The one-dimensional soft-Coulomb model of [Li–H]²⁺

Two electrons on a continuous line repel by w(r) = 1/√(r² + 0.25), in atomic units. Fixed nuclei of charges 3 and 1 at x = −2.5 and 2.5 attract each with v(x) = −3/√((x + 2.5)² + 0.25) − 1/√((x − 2.5)² + 0.25). E is the lowest triplet. Nuclear repulsion is not included.

Bounds, including those on v, orbital energies and Onsager's cost, are rounded outwards (lower ones down, upper ones up). Gaps come from the printed numbers.

Cutting the line at ±9 with Neumann conditions can only lower E, and v ≥ −0.548 outside. With one or two electrons out there, their repulsion dropped and the rest bounded as below, the energy is at least −4.480 − 0.548 = −5.028 or −2 × 0.548 = −1.096. So a lower bound for |x| < 9 holds on the whole line, up to −5.028.

At the nuclei, v(−2.5) = −6 − 1/√25.25 = −6.199 and v(2.5) = −3/√25.25 − 2 = −2.597. Inside the cuts, orbitals 1 to 5 have energies of at least −4.480, −2.247, −1.802, −1.413, −1.013. Dropping w gives E ≥ −4.480 − 2.247 = −6.727.

Onsager: w is positive definite, so the two electrons with countercharges 1.1 and 0.3 at −2.5 and 2.5 have energy ≥ 0, self-terms included. In place of their repulsion, v becomes −1.9/√((x + 2.5)² + 0.25) − 0.7/√((x − 2.5)² + 0.25), at a cost of ½(2 + 1.1² + 0.3²)w(0) + 0.33w(5) ≤ 3.366. The new levels inside the cuts give E ≥ −2.665 − 1.205 − 3.366 = −7.236, worse than dropping w.

A preliminary trial state gives E ≤ −6.07. Bazley's inequality w ≥ P[P(w + c)⁻¹P]⁻¹P − c holds for any projection P and shift c > 0. If P keeps the orbital products with energy under the cutoff −6.07 + c, all others stay at or above −6.07, and a finite matrix gives the bound. For the orbitals (1,2) alone, ⟨w⟩ ≈ 1.024 − 0.177 ≈ 0.847 would become 1/1.115 − 0.15 ≈ 0.747 at c = 0.15. The cutoff −5.92 keeps (1,2) and (1,3), where 1/(w + 0.15) ≈ [[1.115, −0.083], [−0.083, 2.749]]. From unrounded entries and orbital energies, H becomes [[−5.97709, 0.02731], [0.02731, −6.06635]], which gives −6.075. The best trial state's main configurations in the first eight orbitals have these uncertified weights.
orbitals | energy | in that matrix's lowest state | in the best trial state
(1,3) | −4.480 − 1.802 = −6.282 | 0.9265 | 0.9516
(1,2) | −4.480 − 2.247 = −6.727 | 0.0735 | 0.0421
(1,4) | −4.480 − 1.413 = −5.893 | left out | 0.0055
(1,5) | −4.480 − 1.013 = −5.493 | left out | 0.0003
all others | – | under 0.0005 | 0.0005

Rayleigh–Ritz with walls at ±9 gives upper bounds, and gaps are relative to w's effect, 0.657.
c | cutoff | Neumann states | lower | upper | gap | time
0.15 | −5.92 | 2 | −6.0741 | −6.0651 | 1.4% | 20 ms
1 | −5.07 | 6 | −6.0710 | −6.0695 | 0.23% | 20 ms
3 | −3.07 | 17 | −6.07028 | −6.07007 | 0.032% | 30 ms
5 | −1.07 | 53 | −6.070227 | −6.070158 | 0.011% | 30 ms
10 | 3.93 | 185 | −6.070208 | −6.070194 | 0.0021% | 60 ms
At the fixed cutoff −1.07, c = 0.25 gives −6.070540, c = 2.5 gives −6.070277, c = 5 gives −6.070227 and c = 5.5 gives only the omitted states' −1.07 − 5.5 = −6.57. Altogether −6.070208 ≤ E ≤ −6.070194.

Moving the two nuclei gives:
distance | nuclear repulsion | that plus E
4 | 3w(4) = 0.7442 | [−5.50096, −5.50095]
4.5 | 3w(4.5) = 0.6626 | [−5.48373, −5.48371]
5 | 3w(5) = 0.5970223 | [−5.473186, −5.473171]
5.5 | 3w(5.5) = 0.5432 | [−5.46708, −5.46707]
6.5 | 3w(6.5) = 0.4602 | [−5.46133, −5.46132]
The total rises at each step outwards.